Bosons with density-assisted hopping on the ladder with unequal legs at filling 1

Each site of the infinite ladder with unequal legs (one leg of A sites and one of B sites) holds any number of bosons, n = b†b. An A site (1/2 of all) has 2 AA bonds and 1 rung bond, and a B site has 2 BB bonds and 1 rung bond.
H = −Σ_AA K_ij − Σ_BB K_ij − Σ_rung K_ij + Σ u_i, with K_ij = b_i†b_j + 0.2b_i†(n_i + n_j)b_j + h.c. and u = 5n(n − 1), to which B sites add 4n.
Bound e, the lowest energy per site at mean density ⟨n⟩ = 1.

Bounds and percentage ranges are rounded outwards (lower ends down, upper ends up). Gaps and other percentages come from the printed numbers.

Anderson's bound writes H as a sum of overlapping cluster Hamiltonians h, each at least its lowest level. A chemical potential handles the density: replacing u by v = u − 3.3n shifts e by −3.3. Each h conserves N = Σ n, so small N can be diagonalized (levels at or near the minimum are rounded down, to certified floors). For the tail of large N, h is bounded by a sum of one-site floors, since K_ij ≤ κ_i + κ_j with κ = 0.8n + 0.4n².
An AA bond has h = −K₁₂ + (1/3)(v₁ + v₂). On |1, 1⟩, |2, 0⟩ (symmetrized) it is [−2.2, −2.4; −2.4, 17/15]. For N = 0…4 the lowest levels are 0, −2.1, −3.4553, −3.352, −2.067. For whole n the floor is (19/15)n² − (107/30)n ≥ 3n − 8.3 on each end, so h ≥ 3N − 16.6, which is at least −1.6 from N = 5 on.
A BB bond has h = −K₁₂ + (1/3)(v₁ + v₂). On |1, 1⟩, |2, 0⟩ (symmetrized) it is [7/15, −2.4; −2.4, 3.8]. For N = 0…2 the lowest levels are 0, −0.767, −0.7887. For whole n the floor is (19/15)n² − (67/30)n ≥ 1.6n − 2.6 on each end, so h ≥ 1.6N − 5.2, which is at least −0.4 from N = 3 on.
A rung bond, from A to B, has h = −K₁₂ + (1/3)v₁ + (1/3)v₂. On |0, 2⟩, |1, 1⟩, |2, 0⟩ it is [3.8, −1.2√2, 0; −1.2√2, −13/15, −1.2√2; 0, −1.2√2, 17/15]. For N = 0…3 the lowest levels are 0, −1.635, −2.208, −1.476. For whole n the floor is (19/15)n² − (107/30)n ≥ 2n − 91/15 on A and (19/15)n² − (67/30)n ≥ 2n − 3.4 on B, so h ≥ 2N − 142/15, which is at least −1.4667 from N = 4 on.
So e ≥ 3.3 + 1/2 × (−3.4553) + 1/2 × (−0.7887) + 1/2 × (−2.208) ≥ 0.074.

For the star of bonds around an A site, let h be 0.61u − 2.57n at the centre, plus the mean of 0.3u − 1.04n − K over its 2 AA neighbours, plus 0.21u − 0.79n − 0.61K for its rung neighbour. For N = 0…8 the lowest levels are 0, −2.906, −3.974, −4.755, −5.1844, −5.177, −4.762, −3.939, −2.696. For whole n the floor is 2.406n² − 6.908n ≥ 1.06n − 6.312 on the centre, 0.55n² − 1.67n ≥ 1.06n − 3.26 on each of 2 tips and 0.806n² − 1.488n ≥ 1.06n − 1.872 on one tip, so h ≥ 1.06N − 14.704, which is at least −5.164 from N = 9 on.
For the star of bonds around a B site, let h be 0.51u − 2.08n at the centre, plus the mean of 0.28u − 0.94n − K over its 2 BB neighbours, plus 0.09u − 0.2n − 0.39K for its rung neighbour. For N = 0…8 the lowest levels are 0, −0.827, −1.296, −1.546, −1.5537, −1.235, −0.602, 0.323, 1.53. For whole n the floor is 1.994n² − 3.702n ≥ 1.2n − 2.908 on the centre, 0.5n² − 1.01n ≥ 1.2n − 2.42 on each of 2 tips and 0.294n² − 0.962n ≥ 1.2n − 3.944 on one tip, so h ≥ 1.2N − 11.692, which is at least −0.892 from N = 9 on.
The stars add up to H with u replaced by u − 3.81n, so e ≥ 3.81 + 1/2 × (−5.1844) + 1/2 × (−1.5537) ≥ 0.440.

Trial states bound e from above. The best Gutzwiller product of one-site states that was found has probabilities P(0), P(1), … ≈ 0.085, 0.639, 0.253, 0.022, 0.001, <0.001, … with |⟨b⟩| = 0.94 on A, and 0.310, 0.599, 0.087, 0.004, <0.001, … with |⟨b⟩| = 0.79 on B. From its unrounded amplitudes, on-site energy 3.6855 and hopping −2.8912 give e ≤ 0.795. Products of clusters of 2 sites, holding all the rung bonds, give 0.760. Matrix-product states of bond dimension 2, 4, 8 and 12 give 0.682, 0.638, 0.626 and 0.624.

In the table, a cluster's bonds first have equal weights within a class, each with its share of its ends. Then each u, n and bond gets its own weight. The chemical potential is optimized for every entry. Sectors up to the listed N are certified one by one, on symmetric states, which hold the lowest level by Perron–Frobenius. A double star is a bond and every bond that touches it. 'With all neighbours' adds every adjacent site, and all bonds among them. Gaps from the reweighted bounds to 0.624 are relative to T = 2.89, the size of the hopping energy in the matrix-product state.
clusters | sites | N ≤ | states in the largest sector | e ≥ (equal) | e ≥ (reweighted) | gap | seconds
bonds | 2, 2, 2 | 24 | 25 | 0.074 | 0.096 | 18% | 0.3
stars | 4, 4 | 10 | 161 | 0.432 | 0.443 | 6.3% | 0.4
4-rings | 4 | 10 | 146 | 0.360 | 0.360 | 9.1% | 0.09
double stars | 6, 6, 6 | 15 | 7752 | 0.482 | 0.519 | 3.6% | 8
two 4-rings on one bond | 6 | 15 | 7872 | 0.488 | 0.505 | 4.1% | 1
bonds with all neighbours | 6, 6, 6 | 15 | 7872 | 0.496 | 0.523 | 3.5% | 6

Once averaged over the lattice's symmetries, a state has the same ⟨n⟩, ⟨u⟩ and ⟨K⟩ throughout each class, and reweighting exploits that. The optimum of the equally weighted bonds with all neighbours has these uncertified averages (leaving out a cluster whose bonds' best weights are nearly 0, where any missing share lies):
part | averages | its best share of the class's u or K
α: 2 A sites of degree 3 | ⟨n⟩ = 1.16, ⟨u⟩ = 2.57 | 0.74
β: 2 A sites of degree 1 | ⟨n⟩ = 1.12, ⟨u⟩ = 2.14 | 0.13
γ: 2 B sites of degree 2 | ⟨n⟩ = 0.75, ⟨u⟩ = 3.64 | 0.35
1 AA bond α–α | ⟨K⟩ = 2.24 | 0.47
2 AA bonds α–β | ⟨K⟩ = 2.30 | 0.47
2 rung bonds α–γ | ⟨K⟩ = 1.79 | 0.65
1 BB bond γ–γ | ⟨K⟩ = 1.45 | 0.19
δ: 2 B sites of degree 3 | ⟨n⟩ = 0.84, ⟨u⟩ = 4.31 | 0.53
ε: 2 B sites of degree 1 | ⟨n⟩ = 0.93, ⟨u⟩ = 4.61 | 0.11
ζ: 2 A sites of degree 2 | ⟨n⟩ = 1.23, ⟨u⟩ = 3.10 | 0.12
1 BB bond δ–δ | ⟨K⟩ = 1.53 | 0.40
2 BB bonds δ–ε | ⟨K⟩ = 1.63 | 0.40
2 rung bonds δ–ζ | ⟨K⟩ = 1.98 | 0.34
1 AA bond ζ–ζ | ⟨K⟩ = 2.60 | 0.05
After reweighting, ⟨u⟩ = 2.85 on A sites, ⟨u⟩ = 4.06 on B sites, ⟨K⟩ = 2.41 on AA bonds, ⟨K⟩ = 1.92 on rung bonds and ⟨K⟩ = 1.53 on BB bonds. Leaving the weights of n, of u or of the bonds unoptimized gives 0.505, 0.500 or 0.501. With all weights free, also making equivalent sites agree on every P(n) up to n = 4 gives 0.524. Thus 0.524 ≤ e ≤ 0.624, and the Gutzwiller bound is too high by 5.9% to 9.4% of T.

With the hopping scaled by s, using reweighted two 4-rings on one bond:
s | e ≥ | Gutzwiller e ≤ | its largest |⟨b⟩|
1/4 | 1.932 | 2.000 | 0
1/2 | 1.683 | 1.925 | 0.59
3/4 | 1.183 | 1.458 | 0.84
5/4 | −0.266 | 0.030 | 0.99
As e is concave in s, the true hopping energy at s = 1 is at least (−0.266 − 0.624)/0.25 = −3.56 and at most (0.624 − 1.183)/0.25 = −2.236.